Eleven strictly correlated electrons in a dome-shaped dot with a super-Gaussian core

In the continuous plane, eleven electrons have a density ρ that is the sum of a part ∝ exp(−r³), holding 4, and a part ∝ (1 − r²/36)^(3/2) for r < 6, holding 7. Pairs at distance d repel with w = exp(−d/5)/d. V is the least mean repulsion of any plan, a joint distribution of the 11 positions with density ρ.

Bounds on V are rounded outwards (lower ones down, upper ones up), and percentages come from the printed numbers unless stated otherwise.

A first bound uses only ∫r²ρ ≈ 4·0.659 + 7·(72/7) ≈ 74.6. As Σ_{i<j} d² = 11Σ|r_i|² − |Σr_i|², the mean d² of the 55 pairs is at most (1/5)·74.6 ≈ 14.9, and since w is falling and convex in d², V is at least 55 times w at that d²: V ≥ 6.5.

Upper bounds. The mean number N(r) within r is 1, 2, … at r = 0.459, 0.673, 0.872, 1.11, 1.51, 2.13, 2.69, 3.22, 3.77, 4.41. Cut ρ into 2200 thin annuli of equal weight, deal them into 200 equally likely configurations, optimize each one's angles and rotate it at random. Placing electrons at N(r) = t, 1 + t, 2 + t, … for 0 < t < 1 gives V ≤ 14.1192, the zigzag t, 2 − t, 2 + t, 4 − t, 4 + t, … gives 14.0214, and annealing the deal gives 13.9971 (13 s).

Lower bounds. Suppose w ≥ g = u(r) + u(r′) + Σ_{l≤L} K_l(r, r′) cos lθ at all radii and mutual angles θ, where each kernel K_l is positive semidefinite. Summed over all pairs and self-pairs, its term is a sum of squared multipole moments, which average at least those of ρ (zero for l > 0). So V ≥ 10∫ρu + ½∬ρρK₀ − ½Σ∫ρK_l(r, r). A semidefinite program finds g in 20 radial splines, and interval arithmetic checks it everywhere, lowering it slightly where needed. Gaps to the best plan are relative to its repulsion:
L | unknowns | V ≥ | gap | time | g at r = r′ = 1.8
0 | 210 | 9.7774 | 30% | 3 s | 0.135
1 | 420 | 12.9690 | 7.3% | 5 s | 0.230 + 0.126 cos θ
2 | 630 | 13.7854 | 1.5% | 6 s | 0.282 + 0.194 cos θ + 0.047 cos 2θ
3 | 840 | 13.9552 | 0.30% | 7 s | 0.309 + 0.235 cos θ + 0.075 cos 2θ + 0.016 cos 3θ
4 | 1050 | 13.9691 | 0.20% | 10 s | 0.314 + 0.241 cos θ + 0.080 cos 2θ + 0.020 cos 3θ + 0.003 cos 4θ
6 | 1470 | 13.9700 | 0.19% | 12 s | 0.313 + 0.240 cos θ + 0.080 cos 2θ + 0.019 cos 3θ + 0.002 cos 4θ
Terms of g under 0.0005 in size are left out.

So 13.9700 ≤ V ≤ 13.9971. What follows is uncertified. In the best plan, multipole fluctuations account for 11% of the unrounded gap (l = 0), 10% (l = 1), 7% (l = 2) and 6% (l = 3). The rest is any other l, w − g on the plan's pairs, and discretization.

The bound's derivative approximates the Kantorovich potential v = δV/δρ; a trap −v would balance the repulsion. The last three columns are averages over the best plan, for an electron at r and for the count within r:
r | N(r) | ρ | v − v(5.2) | outward force | distance to nearest neighbour | count's variance
0.2 | 0.20 | 1.6 | 5.16 | 1.1 | 0.85 | 0.16
0.35 | 0.59 | 1.5 | 4.96 | 1.8 | 0.88 | 0.24
0.61 | 1.69 | 1.3 | 4.41 | 2.4 | 0.88 | 0.44
0.83 | 2.79 | 0.95 | 3.88 | 2.4 | 0.91 | 0.41
1.1 | 3.97 | 0.52 | 3.26 | 2.2 | 1.0 | 0.37
1.5 | 4.98 | 0.19 | 2.49 | 1.6 | 1.2 | 0.27
2.2 | 6.12 | 0.12 | 1.58 | 1.0 | 1.8 | 0.19
2.8 | 7.21 | 0.11 | 1.05 | 0.73 | 2.2 | 0.38
3.3 | 8.16 | 0.090 | 0.730 | 0.57 | 2.5 | 0.40
4 | 9.39 | 0.064 | 0.389 | 0.41 | 3.1 | 0.43
4.7 | 10.35 | 0.037 | 0.139 | 0.31 | 3.4 | 0.31
5.2 | 10.78 | 0.019 | 0 | 0.25 | 3.8 | 0.17

How closely the rounded series for g follow w at r = r′ = 1.8 (rounded and not yet lowered, they can slightly exceed it):
θ | w | L = 1 | L = 2 | L = 4 | L = 6
15° | 1.937 | 0.352 | 0.510 | 0.632 | 0.629
30° | 0.891 | 0.339 | 0.474 | 0.561 | 0.560
45° | 0.551 | 0.319 | 0.419 | 0.467 | 0.467
60° | 0.388 | 0.293 | 0.356 | 0.373 | 0.373
75° | 0.294 | 0.263 | 0.292 | 0.294 | 0.293
90° | 0.236 | 0.230 | 0.235 | 0.237 | 0.235
105° | 0.198 | 0.197 | 0.191 | 0.198 | 0.196
120° | 0.172 | 0.167 | 0.162 | 0.172 | 0.171
150° | 0.143 | 0.121 | 0.137 | 0.144 | 0.144
180° | 0.135 | 0.104 | 0.135 | 0.136 | 0.136

Each program's dual is a relaxed pair distribution. In any plan 11 + 2⟨Σ_{i<j} cos lθ⟩ is a mean square, but these distributions need to keep it nonnegative only for l ≤ L:
l | L = 1 | L = 2 | L = 4 | L = 6 | plan
1 | 0.1 | 0.4 | 0.4 | 0.4 | 0.4
2 | −90 | 0.3 | 1.0 | 1.0 | 1.1
3 | 38 | −70 | 0.4 | 0.5 | 0.5
4 | 94 | 53 | 9 | 9 | 10
5 | −28 | 7 | 12 | 14 | 12
6 | −47 | 53 | 34 | 36 | 27

Some of the plan's configurations, as radii and angles from the outermost, with their repulsion before rounding:
5.8 at 0°, 3.8 at 176°, 3.2 at 244°, 3.0 at 109°, 2.4 at 315°, 2.2 at 38°, 1.1 at 176°, 0.90 at 263°, 0.84 at 89°, 0.70 at 355°, 0.14 at 185°: repulsion 13.8
4.4 at 0°, 4.3 at 99°, 3.2 at 293°, 2.9 at 163°, 2.6 at 228°, 1.9 at 49°, 1.1 at 344°, 1.0 at 111°, 0.75 at 270°, 0.69 at 187°, 0.25 at 40°: repulsion 14.1
4.8 at 0°, 4.1 at 100°, 3.7 at 287°, 2.6 at 161°, 2.4 at 226°, 1.9 at 47°, 1.3 at 338°, 0.93 at 106°, 0.76 at 271°, 0.59 at 185°, 0.32 at 23°: repulsion 14.0
5.2 at 0°, 3.9 at 90°, 3.9 at 272°, 2.4 at 212°, 2.2 at 147°, 1.8 at 37°, 1.7 at 325°, 0.83 at 263°, 0.79 at 94°, 0.53 at 180°, 0.38 at 357°: repulsion 14.0
4.8 at 0°, 4.8 at 137°, 3.0 at 288°, 3.0 at 208°, 2.7 at 68°, 1.5 at 356°, 1.5 at 140°, 1.1 at 249°, 0.68 at 68°, 0.44 at 175°, 0.43 at 322°: repulsion 13.8